Free energy of the Ising antiferromagnet on the Union Jack lattice

The infinite Union Jack lattice has sites A and B in each cell (x,y). The bonds are A–A(1,0), A–A(0,1), A–B, A–B(−1,0), A–B(0,−1), A–B(−1,−1) and their translates, where a bare letter means cell 0. Each site has a spin + or −, and δᵢⱼ is 1 for equal spins and 0 otherwise. The Boltzmann weight has a factor (3/5)^δᵢⱼ for each bond. Up to a shift of the energy's zero, that is H = −ΣJσᵢσⱼ with βJ = −0.255. Z sums these weights on a box of N sites with free boundaries. Bound p = lim (ln Z)/N, which is −βf per site.

Bounds are rounded outwards (lower ones down, upper ones up). Gaps and percentages come from the printed numbers, unless stated otherwise.

Take the uniform product state. By Gibbs–Bogoliubov, p is at least any state's entropy plus its mean log weight, here ln 2 + (3/2) ln(3/5), so p ≥ −0.0731.

Order the sites by y, then x, then letter, and write the weight as a product of one factor W per site, which depends on that site and on a few earlier ones, its shield. Summing over the last site turns its W into a number R(shield), and so on backwards, so each site multiplies Z by between min R and max R. Moving a positive factor from some sites in one W to their translates in another leaves p unchanged, and can make R more even. Each site is numbered 0, and its shield 1, 2, … is the first k of its list, but always includes those before the semicolon, with which it interacts.
A: B(−1,0), A(−1,0), B(0,−1), A(0,−1), B(−1,−1); B(1,−1), A(1,−1), B(2,−1), B(−2,0), A(2,−1), B(3,−1), B(−3,0)
B: A; B(−1,0), B(1,−1), A(1,−1), B(0,−1), B(2,−1), A(2,−1), B(−2,0), A(−1,0), B(3,−1), A(3,−1), B(−3,0)
Shield states are listed up to reversing all spins.

With nothing moved, only the sites that interact with site 0 matter.
A: W = (3/5)^(δ₀₁ + δ₀₂ + δ₀₃ + δ₀₄ + δ₀₅), so R(+++++) = 0.078 + 1 = 1.078, R(++++−) = R(+++−+) = R(++−++) = R(+−+++) = R(+−−−−) = 0.1296 + 0.6000 = 0.7296, and otherwise R = 0.5760.
B: W = (3/5)^δ₀₁, and R = 3/5 + 1 = 8/5 always.
Hence, rounding outwards, 0.5760 × 8/5 ≤ e^(2p) ≤ 1.078 × 8/5, and −0.041 ≤ p ≤ 0.273.

At k = 1, move factors from 2,5 of A to 0,3 of A; 4,5 of A to 0,1 of A and 3,4 of A to 0,1 of B.
A: W = (3/5)^(δ₀₁ + δ₀₂ + δ₀₃ + δ₀₄ + δ₀₅) · (6/5)^(δ₀₁ + δ₀₃ − δ₂₅ − δ₄₅) · (7/8)^δ₃₄, so R(+++++) = 0.6757, R(++++−) = 0.6883, R(+++−+) = 0.6555, R(+++−−) = 0.5592, R(++−++) = 0.6080, R(++−+−) = 0.2592 + 0.4320 = 0.6912, R(++−−+) = R(++−−−) = 0.5040, R(+−+++) = 0.5736, R(+−++−) = 0.2268 + 0.2625 = 0.4893, R(+−+−+) = 0.6710, R(+−+−−) = 0.5100, R(+−−++) = R(+−−+−) = 0.5760, R(+−−−+) = 0.6048, R(+−−−−) = 0.5320.
B: W = (3/5)^δ₀₁ · (8/7)^δ₀₁, and R = 24/35 + 1 = 59/35 always.
Hence, rounding outwards, 0.4893 × 59/35 ≤ e^(2p) ≤ 0.6912 × 59/35, and −0.097 ≤ p ≤ 0.077.

At k = 3, move factors from 2,5 of A to 0,3 of A; 4,5 of A to 0,1 of A; 1,2 of A to 0,1 of B; 1,3 of A to 0,3 of B and 3,4 of A to 0,1 of B.
A: W = (3/5)^(δ₀₁ + δ₀₂ + δ₀₃ + δ₀₄ + δ₀₅) · (13/11)^(δ₀₁ + δ₀₃ − δ₂₅ − δ₄₅) · (11/12)^(δ₁₂ + δ₃₄) · (15/16)^δ₁₃, so R(+++++) = 0.0613 + 0.5640 = 0.6253, R(++++−) = 0.6153, R(+++−+) = R(+−+++) = 0.5679, R(+++−−) = R(+−++−) = 0.2194 + 0.2618 = 0.4812, R(++−++) = R(+−−−−) = 0.5659, R(++−+−) = R(+−−−+) = 0.6240, R(++−−+) = R(++−−−) = 0.4840, R(+−+−+) = 0.6203, R(+−+−−) = 0.4825, R(+−−++) = R(+−−+−) = 0.5760.
B: W = (3/5)^δ₀₁ · (12/11)^(2δ₀₁) · (16/15)^δ₀₃, so R(+++) = R(+−+) = 0.762 + 1 = 1.762, R(++−) = R(+−−) = 0.714 + 1.067 = 1.781.
Hence, rounding outwards, 0.4811 × 1.761 ≤ e^(2p) ≤ 0.6253 × 1.781, and −0.083 ≤ p ≤ 0.054.

Next, arbitrary moved factors are optimized for each side separately, the lower one by a local search. The upper bound is then the Markov entropy decomposition, which replaces the entropy per site by that of a site given its shield. Gaps are relative to Δ = p + 0.0731, the gain over uniformly random states, which is 0.0740 at the midpoint of the best bounds.
k | shield states | p ≥ | p ≤ | gap/Δ | time
1 | 17 | −0.041 | 0.064 | 142% | 0.1 s
2 | 18 | −0.041 | 0.039 | 108% | 0.1 s
3 | 20 | −0.041 | 0.037 | 105% | 0.08 s
4 | 24 | −0.037 | 0.037 | 100% | 0.08 s
6 | 64 | −0.021 | 0.021 | 57% | 0.09 s
8 | 256 | −0.007 | 0.008 | 20% | 0.2 s
10 | 1,024 | −0.0011 | 0.0028 | 5.3% | 1 s
12 | 4,096 | −0.0008 | 0.0025 | 4.5% | 18 s

The Bethe approximation, 0.0237, lies 29% of Δ above the best upper bound. At k = 8, the upper bound is 0.273 with nothing moved, no better with one-site factors, 0.012 with pairs, no better with triples and 0.008 with four-site factors, as with all factors. Leaving one site that doesn't interact with site 0 out of a k = 8 shield raises the unrounded upper bound by these shares of Δ: for A, B(1,−1) 11%, A(1,−1) 16%, B(2,−1) 0.59%; for B, B(−1,0) 11%, B(1,−1) 17%, A(1,−1) 15%, B(0,−1) 19%, B(2,−1) 1.3%, A(2,−1) 1.8%, B(−2,0) 0.47%.

The local distribution that attains the k = 12 upper bound has, uncertified, ⟨δᵢⱼ⟩ = 0.412, against 0.500 in the product state. With the weight (3/5)^(δᵢⱼ) changed to w^(δᵢⱼ), w = 6/11 gives p ≤ −0.1135 and w = 33/50 gives p ≤ 0.1220. As p is convex in ln w, with slope 3⟨δᵢⱼ⟩, chords to p ≥ −0.0008 prove 0.394 ≤ ⟨δᵢⱼ⟩ ≤ 0.430, averaged over bonds. For the entropy s = p − 3⟨δᵢⱼ⟩ ln(3/5) that means 0.602 ≤ s ≤ 0.662, out of ln 2 = 0.693.